Bosons with density-assisted hopping on the face-centred cubic lattice at filling 1

Each site of the infinite face-centred cubic lattice holds any number of bosons, n = b†b. A site has 12 neighbours.
H = −Σ_⟨ij⟩ K_ij + Σ u_i, with K_ij = b_i†b_j + 0.05b_i†(n_i + n_j)b_j + h.c. and u = 4n(n − 1).
Bound e, the lowest energy per site at mean density ⟨n⟩ = 1.

Bounds are rounded outwards (lower ones down, upper ones up). Gaps come from the printed numbers.

Anderson's bound writes H as a sum of overlapping cluster Hamiltonians h, each at least its lowest level. A chemical potential handles the density: replacing u by v = u + 7n shifts e by 7. Each h conserves N = Σ n, so small N can be diagonalized (levels at or near the minimum are rounded down, to certified floors). For the tail of large N, h is bounded by a sum of one-site floors, since K_ij ≤ κ_i + κ_j with κ = 0.95n + 0.1n².
A bond has h = −K₁₂ + (1/12)(v₁ + v₂). On |1, 1⟩, |2, 0⟩ (symmetrized) it is [7/6, −2.1; −2.1, 11/6]. For N = 0…4 the lowest levels are 0, −0.417, −0.6263, −0.615, −0.378. For whole n the floor is (7/30)n² − 0.7n ≥ 0.6n − 1.8 on each end, so h ≥ 0.6N − 3.6, which is at least −0.6 from N = 5 on. So e ≥ −7 + 6 × (−0.6263) ≥ −10.758.

For the star of bonds around a site, let h be 0.52u + 3.66n at the centre, plus the mean of 0.48u + 3.98n − 6K over its 12 neighbours. For N = 0…15 the lowest levels are 0, −0.406, −0.752, −1.05, −1.308, −1.529, −1.718, −1.876, −2.006, −2.108, −2.183, −2.233, −2.2575, −2.2571, −2.232, −2.184, and none is below −2.111 from there to N = 34. For whole n the floor is 1.48n² − 4.12n ≥ 0.25n − 2.89 on the centre and 0.11n² − (91/300)n ≥ 0.25n − 0.67 on each of 12 tips, so h ≥ 0.25N − 10.93, which is at least −2.18 from N = 35 on. The stars add up to H with u replaced by u + 7.64n, so e ≥ −7.64 − 2.2575 ≥ −9.898.

Trial states bound e from above. The best Gutzwiller product of one-site states that was found has probabilities P(0), P(1), … ≈ 0.302, 0.448, 0.203, 0.042, 0.005, <0.001, … with |⟨b⟩| = 0.98. From its unrounded amplitudes, on-site energy 2.8774 and hopping −12.633 give e ≤ −9.755. Products of clusters of 2 sites, holding 1/12 of the bonds, give −9.756. Those of 3 sites, holding 1/6 of the bonds, give −9.758. Those of 4 sites, holding 1/4 of the bonds, give −9.760.

In the table, a cluster's bonds first have equal weights within a class, each with its share of its ends. Then each u, n and bond gets its own weight. The chemical potential is optimized for every entry. Sectors up to the listed N are certified one by one, on symmetric states, which hold the lowest level by Perron–Frobenius. A 4-clique is four mutually bonded sites, and also counts as two triangles on one bond. Gaps from the reweighted bounds to −9.760 are relative to T = 12.6, the size of the hopping energy in the cluster product.
clusters | sites | N ≤ | states in the largest sector | e ≥ (equal) | e ≥ (reweighted) | gap | seconds
bonds | 2 | 24 | 13 | −10.758 | −10.758 | 7.9% | 0.04
triangles | 3 | 8 | 10 | −10.401 | −10.401 | 5.1% | 0.02
4-cliques | 4 | 10 | 23 | −10.231 | −10.231 | 3.7% | 0.05
two triangles on one bond | 4, 4, 4 | 10 | 91 | −10.234 | −10.231 | 3.7% | 0.3
stars | 13 | 38 | 106478 | −9.898 | −9.898 | 1.1% | 74

For the stars, leaving the weights of n or of u unoptimized gives −9.898 or −9.898. With all weights free, also making equivalent sites agree on every P(n) up to n = 4 adds nothing visible. At the reweighted optimum (−9.898) the 13-site cluster has N = 13, and P(n) ≈ 0.291, 0.463, 0.205, 0.038, 0.003, <0.001, … on a site of degree 12, against 0.301, 0.450, 0.203, 0.041, 0.005, <0.001, … in the cluster product. Thus −9.898 ≤ e ≤ −9.760.

With the hopping scaled by s, using reweighted 4-cliques:
s | e ≥ | Gutzwiller e ≤ | its largest |⟨b⟩|
1/4 | −1.292 | −0.904 | 0.85
1/2 | −4.075 | −3.613 | 0.95
3/4 | −7.113 | −6.629 | 0.97
5/4 | −13.386 | −12.935 | 0.99
As e is concave in s, the true hopping energy at s = 1 is at least (−13.386 + 9.76)/0.25 = −14.504 and at most (−9.76 + 4.075)/0.5 = −11.37.